Bottom of the lowest band, from local energies, in a tetragonal lattice with space group P4bm

A particle in the infinite continuum has H = −∇² + V, where

V = −2.5 C₁ − 2.5 C₂ + 0.8 C₃
C₁ = cos z
C₂ = cos x cos y sin z
C₃ = sin 2x sin y − sin x sin 2y

The coordinates are the phases bᵢ·r of the cell's reciprocal basis, so ∇² = ∂x² + ∂y² + 0.75∂z², with energies in units of ħ²b₁²/2m. Reciprocal vectors G = (h, j, l) have integer entries, and |G|² = h² + j² + 0.75l². Bound the least energy E₀, which is measured from V's mean.

Bounds are rounded outwards (lower ones down, upper ones up). Percentages come from the printed numbers.

Term by term V ≥ −(2.5×1 + 2.5×1 + 0.8×2) = −6.6, and subdividing the cell proves V ≥ v = −3.93. To improve on E₀ ≥ −3.93, write H = (∇ + ∇S)†·(∇ + ∇S) + ε, with S real and periodic. Here ε = V + ∇²S − |∇S|² is the local energy of exp(−S). The first term is nonnegative and annihilates exp(−S), so min ε ≤ E₀ ≤ max ε (Barta).

Build S from C₁, C₂ and C₃. Each symmetrized wave C below has −∇²C = tC, so its coefficient in ∇Cᵢ·∇Cⱼ is that in CᵢCⱼ times (tᵢ + tⱼ − t)/2.

wave | t | size at most
C₁ | 0.75 | 1
C₂ | 2.75 | 1
C₃ | 5 | 2
C₄ = cos x cos y | 2 | 1
C₅ = cos 2z | 3 | 1
C₆ = cos 2x + cos 2y | 4 | 2
C₇ = cos x cos y sin 2z | 5 | 1
C₈ = sin 2x sin y cos z − sin x sin 2y cos z | 5.75 | 2
C₉ = sin 2x sin y sin z − sin x sin 2y sin z | 5.75 | 2
C₁₀ = cos 2x cos 2z + cos 2y cos 2z | 7 | 2
C₁₁ = cos 2x cos 2y | 8 | 1
C₁₂ = cos 3x cos y + cos x cos 3y | 10 | 2
C₁₃ = cos 2x cos 2y cos 2z | 11 | 1
C₁₄ = sin 3x sin 2y sin z − sin 2x sin 3y sin z | 13.75 | 2
C₁₅ = cos 4x + cos 4y | 16 | 2
C₁₆ = cos 3x cos 3y | 18 | 1
C₁₇ = cos 4x cos 2y + cos 2x cos 4y | 20 | 2

C₁² = 1/2 + (1/2) C₅, so |∇C₁|² = 3/8 − (3/8) C₅
C₁C₂ = (1/2) C₇, so ∇C₁·∇C₂ = −(3/8) C₇
C₁C₃ = C₈, so ∇C₁·∇C₃ = 0
C₂² = 1/8 − (1/8) C₅ + (1/8) C₆ − (1/8) C₁₀ + (1/8) C₁₁ − (1/8) C₁₃, so |∇C₂|² = 11/32 − (5/32) C₅ + (3/32) C₆ + (3/32) C₁₀ − (5/32) C₁₁ + (11/32) C₁₃
C₂C₃ = −(1/4) C₉ + (1/4) C₁₄, so ∇C₂·∇C₃ = −(1/4) C₉ − (3/4) C₁₄
C₃² = 1/2 − (1/2) C₄ − (1/4) C₆ + (1/2) C₁₂ − (1/4) C₁₅ − (1/2) C₁₆ + (1/4) C₁₇, so |∇C₃|² = 5/2 − 2 C₄ − (3/4) C₆ + (3/4) C₁₅ + 2 C₁₆ − (5/4) C₁₇

For S = s₁C₁ + s₂C₂ + s₃C₃, ε has mean −0.375 s₁² − 0.34375 s₂² − 2.5 s₃², and its terms include C₁ times −2.5 − 0.75 s₁, C₂ times −2.5 − 2.75 s₂ and C₃ times 0.8 − 5 s₃.

The coefficients −10/3, −10/11 and 0.16 would make ∇²S cancel V. Tuned for a term-by-term estimate, S = −0.14 C₁ − 0.73 C₂ + 0.16 C₃ gives
ε = −0.254534375 − 2.395 C₁ − 0.4925 C₂ + 0.0512 C₄ + 0.090615625 C₅ − 0.030759375 C₆ + 0.07665 C₇ − 0.0584 C₉ − 0.049959375 C₁₀ + 0.083265625 C₁₁ − 0.183184375 C₁₃ − 0.1752 C₁₄ − 0.0192 C₁₅ − 0.0512 C₁₆ + 0.032 C₁₇.
The waves add up to at most 4.155 in size, so E₀ ≥ −4.41, which is no better than v.

Tuned for the true minimum, S = −C₁ − 0.57 C₂ + 0.14 C₃ gives
ε = −0.535684375 − 1.75 C₁ − 0.9325 C₂ + 0.1 C₃ + 0.0392 C₄ + 0.425765625 C₅ − 0.015759375 C₆ + 0.4275 C₇ − 0.0399 C₉ − 0.030459375 C₁₀ + 0.050765625 C₁₁ − 0.111684375 C₁₃ − 0.1197 C₁₄ − 0.0147 C₁₅ − 0.0392 C₁₆ + 0.0245 C₁₇.
At (0, 0, 0), ε ≈ −1.99, and subdivision proves −2.05 ≤ ε ≤ 2.0 everywhere.

Since min ε is concave in S, it can be maximized numerically, and then proved by subdivision. The listed waves join S in order of their terms' sizes in the last ε above. The shortfall is measured from the upper end of −1.7674 ≤ E₀ ≤ −1.7673, which Ritz's method and a Schur complement give in 528 fully symmetric functions (the ground state is positive, so it has that symmetry).

waves in S | rounded coefficients of C₁, C₂, C₃ | E₀ ≥ | relative shortfall | time
C₁, C₂ and C₃ | −1.1, −0.57, 0.14 | −2.05 | 16% | 0.3 s
+ C₅, C₇ | −1.3, −0.67, 0.15 | −1.97 | 11% | 2.4 s
+ C₉, C₁₃, C₁₄ | −1.4, −0.70, 0.15 | −1.94 | 9.8% | 3.1 s
+ C₄, C₁₀, C₁₁, C₁₆, C₁₇ | −1.4, −0.70, 0.15 | −1.851 | 4.7% | 0.9 s
+ C₆, C₈, C₁₂, C₁₅ | −1.4, −0.70, 0.15 | −1.818 | 2.9% | 1.0 s
+ 17 more from the previous row's ε | −1.6, −0.75, 0.16 | −1.800 | 1.9% | 1.9 s

Second-order perturbation theory gives −2.5²×(1/2)/0.75 − 2.5²×(1/8)/2.75 − 0.8²×(1/2)/5 ≈ −4.515, which is provably too low, by about 155% of |E₀|.

Scale V by λ, and compare the first row's bound and relative shortfall with those of the Schur complement on the 14 functions of least t, which lowers λV among the rest to a floor proved afresh for each λ. Barta's bounds use the unrounded coefficients.

λ | E₀ at most | floor of λV | rounded coefficients in S | Barta | Schur
0.25 | −0.22819 | −0.982 | −0.49, −0.19, 0.039 | −0.312 (37%) | −0.22837 (0.079%)
1 | −1.7673 | −3.93 | −1.1, −0.57, 0.14 | −2.05 (16%) | −1.811 (2.5%)
4 | −9.91 | −15.8 | −2.1, −1.4, 0.40 | −10.92 (10%) | −14.27 (44%)
16 | −49.7 | −62.9 | −3.9, −3.2, 0.95 | −51.9 (4.4%) | −73.0 (47%)

Barta's bound is the higher only at λ = 4 and 16.